The monomer–dimer gas on a three-dimensional net with coordination 2, 3 and 5

The infinite net has sites A to E in each cell (r₁,r₂,r₃). The bonds are A–A(0,0,1), A–C(−1,0,0), A–D, A–E(0,−1,0), B–B(0,0,1), B–C, C–C(0,0,1), C–D, D–D(0,0,1), D–E and their translates, where a bare letter means cell 0. Dimers cover bonds, no two sharing a site, with activity z = 1/2. Bound the pressure p = lim (ln Z)/N per site.

Bounds are rounded outwards (lower ones down, upper ones up). Gaps and percentages come from the printed numbers.

By Heilmann–Lieb the matching polynomial's roots are real, with squares x ≤ 4(5 − 1) = 16. So p is the mean of g(x) = ½ ln(1 + (1/2)x), whose derivatives alternate in sign. By Godsil, ⟨xᵏ⟩ counts closed walks of length 2k on the tree of self-avoiding paths.

From A or D, the paths of 1, 2, … steps number 5, 17, 57, 185, 591, and the closed walks of 2, 4, … steps 5, 5² + 4×4 + 1 = 42, 5³ + 2×5×17 + 4×4² + 1² + 57 = 417, then 4498 and 50949.
From B, the paths of 1, 2, … steps number 3, 8, 28, 94, 306, and the closed walks of 2, 4, … steps 3, 3² + 2×2 + 4 = 17, 3³ + 2×3×8 + 2×2² + 4² + 28 = 127, then 1127 and 11187.
From C, the paths of 1, 2, … steps number 5, 18, 58, 174, 556, and the closed walks of 2, 4, … steps 5, 5² + 4×4 + 2 = 43, 5³ + 2×5×18 + 4×4² + 2² + 58 = 431, then 4655 and 52601.
From E, the paths of 1, 2, … steps number 2, 8, 32, 106, 338, and the closed walks of 2, 4, … steps 2, 2² + 2×4 = 12, 2³ + 2×2×8 + 2×4² + 32 = 104, then 1050 and 11464.
With four rings of 4 bonds per cell, the mean first departs from that on the tree of all non-reversing paths at k = 4: 3172 − 8×4/5 = 15828/5.

For k = 0, 1, …, the moments mₖ = ⟨xᵏ⟩ begin 1, 4, 156/5, 1496/5, 15828/5, 35430, 2055216/5, 24442172/5. The means of (16 − x)xᵏ begin 12, 164/5, 200, 8108/5, 76098/5, 779184/5.

A Gauss, Radau or Lobatto rule replaces the spectrum by a few weighted nodes with the same moments up to order K, fixing none, one or both ends of x's range as nodes. The others are the roots of a polynomial that is orthogonal under the weight which vanishes at those ends. The rule integrates a Hermite interpolant of g, whose remainder has one sign, so rules with a node at 0 give lower bounds and the others upper bounds.
K = 1: Lobatto gives (3/4) g(0) + (1/4) g(16), so p ≥ 0.274.
   Gauss gives g(4), so p ≤ 0.550.
K = 2: Radau gives (19/39) g(0) + (20/39) g(39/5), so p ≥ 0.407.
   Radau gives (180/199) g(41/15) + (19/199) g(16) ≈ 0.390 + 0.105, so p ≤ 0.495.
K = 3: Lobatto gives 0.4138 g(0) + 0.5432 g(250/41) + (349/8120) g(16) ≈ 0 + 0.380 + 0.047, so p ≥ 0.427.
   Gauss, from the roots of 95x² − 1090x + 1396, gives 0.7035 g(1.469) + 0.2965 g(10.00) ≈ 0.194 + 0.266, so p ≤ 0.460.
K = 4: Radau, from the roots of 349x² − 5199x + 14447, gives 0.3142 g(0) + 0.49048 g(3.6956) + 0.19528 g(11.201) ≈ 0 + 0.25666 + 0.18426, so p ≥ 0.440.
   Radau, from the roots of 2069x² − 20155x + 20607, gives 0.6373 g(1.161) + 0.3428 g(8.581) + 0.01993 g(16) ≈ 0.146 + 0.286 + 0.022, so p ≤ 0.454.
K = 5: Lobatto, from the roots of 41214x² − 546509x + 1294792, gives 0.28261 g(0) + 0.47310 g(3.0886) + 0.23503 g(10.172) + 0.0092561 g(16) ≈ 0 + 0.2209 + 0.2122 + 0.0102, so p ≥ 0.4433.
   Gauss, from the roots of 45398x³ − 832573x² + 3672444x − 2296580, gives 0.5181 g(0.7466) + 0.341903 g(5.69530) + 0.1400 g(11.90) ≈ 0.0822 + 0.2304 + 0.1357, so p ≤ 0.4483.
K = 6: Radau, from the roots of 17666x³ − 383610x² + 2317317x − 3361917, gives 0.2307 g(0) + 0.414428 g(2.12537) + 0.24794 g(7.2658) + 0.10693 g(12.323) ≈ 0 + 0.15002 + 0.19007 + 0.10526, so p ≥ 0.4453.
   Radau, from the roots of 472162x³ − 7918002x² + 30975161x − 16503565, gives 0.4786 g(0.6306) + 0.3458 g(4.956) + 0.17142 g(11.183) + 0.004212 g(16) ≈ 0.06558 + 0.21551 + 0.16163 + 0.00463, so p ≤ 0.4474.

Gaps are relative to the last row's midpoint, p ≈ 0.446, and some odd K are skipped.
K | p ≥ | p ≤ | gap/p
6 | 0.4453 | 0.4474 | 0.47%
7 | 0.44572 | 0.44658 | 0.19%
8 | 0.44607 | 0.44643 | 0.081%
10 | 0.446198 | 0.446264 | 0.015%
12 | 0.446221 | 0.446234 | 0.0029%
14 | 0.4462255 | 0.4462280 | 0.00056%
These rules and 14 exact moments took 3 s. The Mayer series begins 1 − 39/20 + 187/30 − 3957/160 ≈ −19.45, with growing terms. Over a range of z, K = 8 gives:
z | p ≥ | p ≤
1/8 | 0.178778 | 0.178780
1/4 | 0.291951 | 0.291978
1/2 | 0.44607 | 0.44643
1 | 0.6395 | 0.6421
2 | 0.866 | 0.877
5 | 1.200 | 1.240

The covered share of the sites is ρ = ⟨zx/(1 + zx)⟩. Its derivatives in x alternate too, and the rules without the top node are Padé approximants. These are the first few.
ρ ≤ 4z/(1 + 4z) ≤ 0.6667
ρ ≥ 20z/(5 + 39z) ≥ 0.4081
ρ ≤ (380z + 1396z²)/(95 + 1090z + 1396z²) ≤ 0.5450
ρ ≥ (6980z + 49536z²)/(1745 + 25995z + 72235z²) ≥ 0.4839
ρ ≤ (907960z + 9569372z² + 11482900z³)/(226990 + 4162865z + 18362220z² + 11482900z³) ≤ 0.5138
K = 14 gives 0.504572 ≤ ρ ≤ 0.504600. The Bethe approximation, which ignores rings, gives p ≈ 0.44598, and that lies 0.055% of p below the lower bound.